Two electrons in a row of four wells, in one dimension

Two electrons (ħ = m = 1) move in the continuum on the whole line, in the potential v(x) = −4 exp(−(x + 3.75)²) − 5 exp(−(x + 1.25)²) − 4 exp(−(x − 1.25)²) − 4.5 exp(−(x − 3.75)²). They have the softened Coulomb repulsion w(r) = 1/√(r² + 0.25). E is the lowest singlet, and E′ the lowest triplet.

Bounds, including those on v, orbital energies and Onsager's cost, are rounded outwards (lower ones down, upper ones up). Gaps come from the printed numbers.

Cutting the line at ±7 with Neumann conditions can only lower E, and v ≥ −0.001 outside. With one or two electrons out there, their repulsion dropped and the rest bounded as below, the energy is at least −3.710 − 0.001 = −3.711 or −2 × 0.001 = −0.002. So a lower bound for |x| < 7 holds on the whole line, up to −3.711.

Inside the cuts, orbitals 1 to 4 have energies of at least −3.710, −3.260, −2.891, −2.834. Dropping w gives E ≥ −2 × 3.710 = −7.420.

Onsager: w is positive definite, so the two electrons with countercharges 0.2, 0.8, 0.3 and 0.5 at −3.75, −1.25, 1.25 and 3.75 have energy ≥ 0, self-terms included. In place of their repulsion, v gains 0.2w(|x + 3.75|) + 0.8w(|x + 1.25|) + 0.3w(|x − 1.25|) + 0.5w(|x − 3.75|), at a cost of ½(2 + 0.2² + 0.8² + 0.3² + 0.5²)w(0) + 0.55w(2.5) + 0.46w(5) + 0.1w(7.5) ≤ 3.341. The new levels inside the cuts give E ≥ −2 × 2.217 − 3.341 = −7.775, worse than dropping w.

A preliminary trial state gives E ≤ −6.75. Bazley's inequality w ≥ P[P(w + c)⁻¹P]⁻¹P − c holds for any projection P and shift c > 0. If P keeps the orbital products with energy under the cutoff −6.75 + c, all others stay at or above −6.75, and a finite matrix gives the bound. For the orbitals (1,1) alone, ⟨w⟩ ≈ 1.392 would become 1/0.7648 − 0.1 ≈ 1.208 at c = 0.1. The cutoff −6.65 keeps (1,1) and (1,2), where 1/(w + 0.1) ≈ [[0.765, −0.060], [−0.060, 3.234]]. From unrounded entries and orbital energies, H becomes [[−6.210, 0.024], [0.024, −6.759]], which gives −6.761. The final trial state's main configurations in the first eight orbitals have these uncertified weights.
orbitals | energy | in that matrix's lowest state | in the final trial state
(1,2) | −3.710 − 3.260 = −6.970 | 0.9981 | 0.9907
(1,3) | −3.710 − 2.891 = −6.601 | left out | 0.0058
(1,1) | −2 × 3.710 = −7.420 | 0.0019 | 0.0019
(1,4) | −3.710 − 2.834 = −6.544 | left out | 0.0007
(2,3) | −3.260 − 2.891 = −6.151 | left out | 0.0005
(2,2) | −2 × 3.260 = −6.520 | left out | 0.0003
all others | – | under 0.0005 | 0.0001

Rayleigh–Ritz with walls at ±7 gives upper bounds, and gaps are relative to w's effect, 0.662.
c | cutoff | Neumann states | lower | upper | gap | time
0.1 | −6.65 | 2 | −6.7606 | −6.7521 | 1.3% | 20 ms
0.5 | −6.25 | 5 | −6.7584 | −6.7566 | 0.27% | 30 ms
2 | −4.75 | 13 | −6.75763 | −6.75749 | 0.021% | 30 ms
5 | −1.75 | 49 | −6.757601 | −6.757589 | 0.0018% | 30 ms
So −6.757601 ≤ E ≤ −6.757589. The trial state has ⟨w⟩ ≈ 0.209 and largest natural occupations 1.042, 0.958, under 0.001, under 0.001, with 0.02, 0.97, 0.05 and 0.96 electrons nearest to x = −3.75, −1.25, 1.25 and 3.75.

The same method encloses the other state.
state | bound without w (inside the cuts) | main orbitals and weight | lower | upper | minus E
lowest triplet | −6.970 | (1,2), 99% | −6.757403 | −6.757391 | [0.000186, 0.000210]

Other repulsions give:
w | E | E′ − E
0.1/√(r² + 0.25) | [−7.28153, −7.28152] | [0.33398, 0.33400]
0.25/√(r² + 0.25) | [−7.07823, −7.07822] | [0.16281, 0.16284]
0.5/√(r² + 0.25) | [−6.86388, −6.86386] | [0.00154, 0.00157]
1.5/√(r² + 0.25) | [−6.65371, −6.65369] | [0.00005, 0.00009]